Lower bounds from smaller clusters, for charges (−1, −1, −1, −1, +4) of masses (2, 2, 2, 2, 1)

Five point charges move in continuous three-dimensional space, with H = Σ pᵢ²/2mᵢ + Σᵢ<ⱼ qᵢqⱼ/rᵢⱼ and ħ = 1. Particles 1 to 5 have charges −1, −1, −1, −1, +4 and masses 2, 2, 2, 2, 1. E is the bottom of the spectrum, at zero total momentum. No exclusion principle is imposed, as if identical particles were bosons or all had different internal states. Labels such as 15 name groups of particles. Bound E by splitting H.

Bounds are rounded outwards (lower ones down, upper ones up). Gaps, and percentages of them, come from the printed numbers.

If H is split into pieces, E is at least the sum of their ground energies. An attraction −g/r with kinetic energy νk²/2, where the momentum k is conjugate to the separation, has the ground energy −g²/(2ν). An isolated pair has ν = 1/mᵢ + 1/mⱼ:
attracting pairs | g | ν | energy alone
15, 25, 35, 45 | 4 | 1.5 | −16/3

Drop the repulsions (12, 13, 14, 23, 24, 34) and divide each particle's kinetic energy equally among its attractions. Rounded down, the pairs get ν₁₅ = ν₂₅ = ν₃₅ = ν₄₅ = 0.75, so E ≥ −½[4 × 16/0.75] ≥ −42.667. Tuning the shares was found to gain under 1%.

At zero total momentum p₁ can be eliminated, and any combination Σcₙpₙ with cⱼ − cᵢ = 1 (and c₁ = 0) is conjugate to the separation of i and j. A semidefinite program picks
k₁₅ = 0.667p₂ + 0.667p₃ + 0.667p₄ + p₅, ν₁₅ = 1.123
k₂₅ = −0.667p₂ + 0.333p₅, ν₂₅ = 1.123
k₃₅ = −0.667p₃ + 0.333p₅, ν₃₅ = 1.123
k₄₅ = −0.667p₄ + 0.333p₅, ν₄₅ = 1.123
To three decimals, Σνk² is 0.999p₂² + 0.999p₃² + 0.999p₄² + 1.497p₅² + 0.999p₂·p₃ + 0.999p₂·p₄ + 0.999p₂·p₅ + 0.999p₃·p₄ + 0.999p₃·p₅ + 0.999p₄·p₅, and twice the kinetic energy is p₂² + p₃² + p₄² + 1.5p₅² + p₂·p₃ + p₂·p₄ + p₂·p₅ + p₃·p₄ + p₃·p₅ + p₄·p₅. Unrounded, the latter minus the former is positive semidefinite. So E ≥ −½[4 × 16/1.123] ≥ −28.496.

A triple can also keep part of a repulsion. Each takes a positive part of the kinetic form, which fixes its three ν (rounded here, with their shares of the isolated values; the rest of each is spent in triples that lack that pair). Its energy is at least inf (hφ)/φ for its Hamiltonian h and any φ > 0 (Barta). Here log φ is a polynomial of 255 terms in compactified distances, and Bernstein expansions verify the infimum. With optimized shares:
125 (and likewise 135, 145, 235, 245, 345): potential −(4/3)/r₁₅ − (4/3)/r₂₅ + 1/r₁₂, with ν₁₅ = 0.4469 (30%), ν₂₅ = 0.4469 (30%), ν₁₂ = 0.1714 (17%). Its pair 15 alone would have −1.989, and the triple is above −2.5709.
So E ≥ −6 × 2.5709 ≥ −15.426.

From above, 300 correlated Gaussians give E ≤ −14.506, in ball arithmetic. Relative to that energy:
pieces | E ≥ | gap | seconds
pairs, equal shares | −42.667 | 194% | –
pairs, mixed momenta | −28.496 | 96% | 0.02
triples | −15.426 | 6.3% | 15
Thus −15.426 ≤ E ≤ −14.506, from the row for triples. Triples close 93% of the gap that pairs leave.

The rest is uncertified. The triples' own trial energies add up to −15.380, so up to about 5.0% of their gap comes from bounding them, and the rest from the splitting. With the repulsions dropped, the best triples would give about −27.9. In the Gaussian state the repulsion is 9.66 (12, 13, 14, 23, 24, 34), or 69% of the pairs' gap of 13.990.

The relaxations' optimal ⟨1/r⟩, beside the Gaussian state's:
pairs | coupling | pairs' optimum | triples' optimum | Gaussians
12, 13, 14, 23, 24, 34 | +1 | dropped | 1.5 | 1.61
15, 25, 35, 45 | −4 | 3.56 | 2.5 | 2.42